Moment hierarchy for the mixed-spin (5/2, 1/2) Heisenberg model on the anisotropic kagome lattice, J = (0.8, 1)

Spins 5/2 (A sites) and 1/2 (B sites) sit on the infinite anisotropic kagome lattice. Its 2D cell has three sites (A, B1, B2), and B1(0,1) is B1 shifted by (0,1) cells. Each cell's six bonds form two symmetry classes:
class 1, J₁ = 0.8: A–B1, A–B1(0,1), A–B2, A–B2(−1,1) (making a connected net)
class 2, J₂ = 1: B1–B2, B1–B2(−1,0) (making chains)
H = Σ J Sᵢ·Sⱼ counts each bond once, with ħ = 1. Bound the ground-state energy per site, e.

Bounds and proved ranges are rounded outwards (lower ends down, upper ends up). Gaps and percentages come from the printed numbers.

Let c₁, c₂ be the means of ⟨S·S⟩ over each class. Then e = (16/15)c₁ + (2/3)c₂. Squares give a first bound. Their four-spin terms cancel by S×S = iS, and an unbonded pair is given its extreme S·S.
Let S be B1's spin, and L₁ the sum over A, A(0,−1) and L₂ the sum over B2, B2(−1,0). For U = −6.02 S − 0.5 L₁ − 0.32 L₂ + iS×(L₁ + 0.64 L₂) and V = 3.01 + S·(L₁ + 0.64 L₂),
  0 ≤ U†·U + V² = 36.2404 + 22.08 S·L₁ + 14.592 S·L₂ + L₁² + 1.28 L₁·L₂ + 0.4096 L₂².
On average S·L₁ = 2c₁, S·L₂ = 2c₂, L₁² ≤ 30, L₁·L₂ ≤ 2.5 + 2c₁ and L₂² ≤ 2, so 46.72 c₁ + 29.184 c₂ ≥ −70.2596.
Multiplying by 0.02283 gives e ≥ −1.60403 + R, with the remainder R = 0.00005 c₁ + 0.0004 c₂ (rounded away from zero). Since c₁ ≥ −7/4 and c₂ ≥ −3/4, R ≥ −0.00039. So e ≥ −1.6045.

Any state bounds e from above. These repeat a unit along the given cell vectors, perhaps with commuting or disjoint gates on top, so that interval arithmetic can evaluate them on the infinite lattice.
optimized unit | repeated by | e ≤
three unentangled spins | (1,0) (0,1) | −1.1666
three spins with 6 commuting gates exp(−iθSᶻSᶻ), one a bond, in local axes | (1,0) (0,1) | −1.3900
one 10-site and one 8-site cluster | (2,1) (2,−2) | −1.3386
one 10-site and one 8-site cluster joined by five 3-site gates | (2,−2) (1,2) | −1.4239

The matrix ⟨P†Q⟩ over any list of operators is positive semidefinite in every state. A ground state averaged over symmetries keeps its energy, so entries can be equated under translations and 4 point operations, and many vanish or coincide by spin symmetries and time reversal. Optimizing over the remaining entries, or moments, is a semidefinite program, whose dual certificate is verified in interval arithmetic. Lists are centred on A and B1, with 1 included, and reach is the sum of an operator's sites' distances from the centre, in bonds. For example, with A, B1, B2 as sites 0 to 2, the matrix's real part, summed over components, includes
P \ Q | S₀ | S₁ | S₂ | iS₀×S₁ | iS₀×S₂
S₀ | 35/4 | c₁ | c₁ | −c₁ | −c₁
S₁ | c₁ | 3/4 | c₂ | c₁ | 0
S₂ | c₁ | c₂ | 3/4 | 0 | c₁
iS₀×S₁ | −c₁ | c₁ | 0 | 35/8 − (1/2)c₁ | (35/4)c₂ − Re⟨(S₀·S₁)(S₀·S₂)⟩
iS₀×S₂ | −c₁ | 0 | c₁ | (35/4)c₂ − Re⟨(S₀·S₁)(S₀·S₂)⟩ | 35/8 − (1/2)c₁

rung | operators added (how many at each centre) | moments | e ≥ | relative gap to −1.4239 | uncertified c₁, c₂ | seconds
1 | Sᵢ to reach 1 (5+5) | 7 | −2.2326 | 57% | −2.562, 0.750 | <0.1
2 | Sᵢ to reach 4 (45+45) | 88 | −2.2326 | 57% | −2.562, 0.750 | <0.1
3 | Sᵢ·Sⱼ on bonds to reach 4 (18+18) | 139 | −1.5605 | 9.6% | −1.595, 0.211 | <0.1
4 | Sᵢ×Sⱼ on bonds to reach 5 (34+34) | 347 | −1.4760 | 3.7% | −1.508, 0.198 | 0.1
5 | rank-2 SᵢSⱼ on bonds to reach 4 (18+18) | 347 | −1.4760 | 3.7% | −1.508, 0.198 | 0.1
6 | products of spins two steps apart to reach 3 (60+60) | 893 | −1.4392 | 1.1% | −1.468, 0.190 | 0.7
7 | three-spin products to reach 3 (56+56) | 1372 | −1.4326 | 0.61% | −1.464, 0.194 | 2
8 | Sᵢ to reach 5 (67+67); Sᵢ·Sⱼ on bonds to reach 8 (76+76); Sᵢ×Sⱼ on bonds to reach 8 (76+76); rank-2 SᵢSⱼ on bonds to reach 8 (76+76); products of spins two steps apart to reach 7 (348+348); three-spin products to reach 5 (104+104) | 6821 | −1.4312 | 0.51% | −1.464, 0.195 | 150
Rank 2 is the symmetric traceless part of the tensor product, and pairs two steps apart get all three products. Three-spin products live on connected triples, as Sᵢ(Sⱼ·Sₖ) and Sᵢ·(Sⱼ×Sₖ). The levels of a two-arm star require 2c₁ ≥ −3, but rungs 1, 2, 3, 4 and 5 have −5.124, −5.124, −3.190, −3.016 and −3.016. Rung 6 has −2.936.

Starting from rung 7's −1.4326, each group of operators is either dropped or extended by one shell, and the extensions' gains were used to choose rung 8:
operators | e ≥ if dropped | next reach (how many) | moments | e ≥ if extended
Sᵢ | −1.4399 | 5 (67+67) | 1674 | −1.4326
Sᵢ·Sⱼ on bonds | −1.4330 | 5 (34+34) | 1494 | −1.4325
Sᵢ×Sⱼ on bonds | −1.4431 | 6 (44+44) | 1504 | −1.4325
rank-2 SᵢSⱼ on bonds | −1.4326 | 5 (34+34) | 1494 | −1.4326
products of spins two steps apart | −1.4351 | 4 (114+114) | 1878 | −1.4322
three-spin products | −1.4392 | 4 (88+88) | 2107 | −1.4324
Dropping Sᵢ×Sⱼ on bonds costs most, 0.0105 or 121% of that rung's gap. Of the extensions that were run, that of products of spins two steps apart gains most, 0.0004 or 4.6% of that rung's gap. Adding Sᵢ·Sⱼ on bonds gained 0.6721 at first, but only 0.0004 of that is lost by dropping them now.

Rung 8 raises the −1.6045 worked out above to −1.4312, with a separate certificate that isn't printed. So −1.4312 ≤ e ≤ −1.4239, which is 0.2573 to 0.2646 below the unentangled state's −1.1666. Diagonalizing 12 sites with periods (2,0) (1,−2) gives an uncertified −1.4384, which the lower bound rules out for the infinite lattice. Minimizing and maximizing a mean under rung 7 and e ≤ −1.4239 bounds it too.
symmetry-averaged mean | rung 8, uncertified | best trial state | proved range
c₁ | −1.464 | −1.462 | −1.473 to −1.434
c₂ | 0.195 | 0.203 | 0.160 to 0.220
S·S on A–B1(1,0) (2 steps) | −0.899 | not run | −1.057 to −0.694
S·S on A–A(0,1) (2 steps) | 5.588 | not run | 5.207 to 5.856
S·S on A–A(1,0) (3 steps) | 5.318 | not run | 3.804 to 5.831
S·S on A–B1(−1,0) (3 steps) | −0.911 | not run | −1.137 to −0.454
S·S on A–A(1,1) (4 steps) | 5.370 | not run | not run

At other values of J₁, rung 7 and a state with commuting gates, its repeating unit and angles chosen afresh for each row, give these bounds, beside the rung's uncertified means:
J₁ | e ≥ | e ≤ | relative gap | c₁ | c₂ | S·S on A–B1(1,0)
0.2 | −0.3783 | −0.3274 | 16% | −0.55 | −0.35 | −0.09
0.4 | −0.6604 | −0.6234 | 5.9% | −1.39 | 0.12 | −0.59
0.6 | −1.0431 | −1.0063 | 3.7% | −1.45 | 0.18 | −0.82
1 | −1.8237 | −1.7739 | 2.8% | −1.47 | 0.20 | −0.93
1.2 | −2.2154 | −2.1579 | 2.7% | −1.47 | 0.20 | −0.96
1.6 | −2.9997 | −2.9261 | 2.5% | −1.47 | 0.21 | −0.98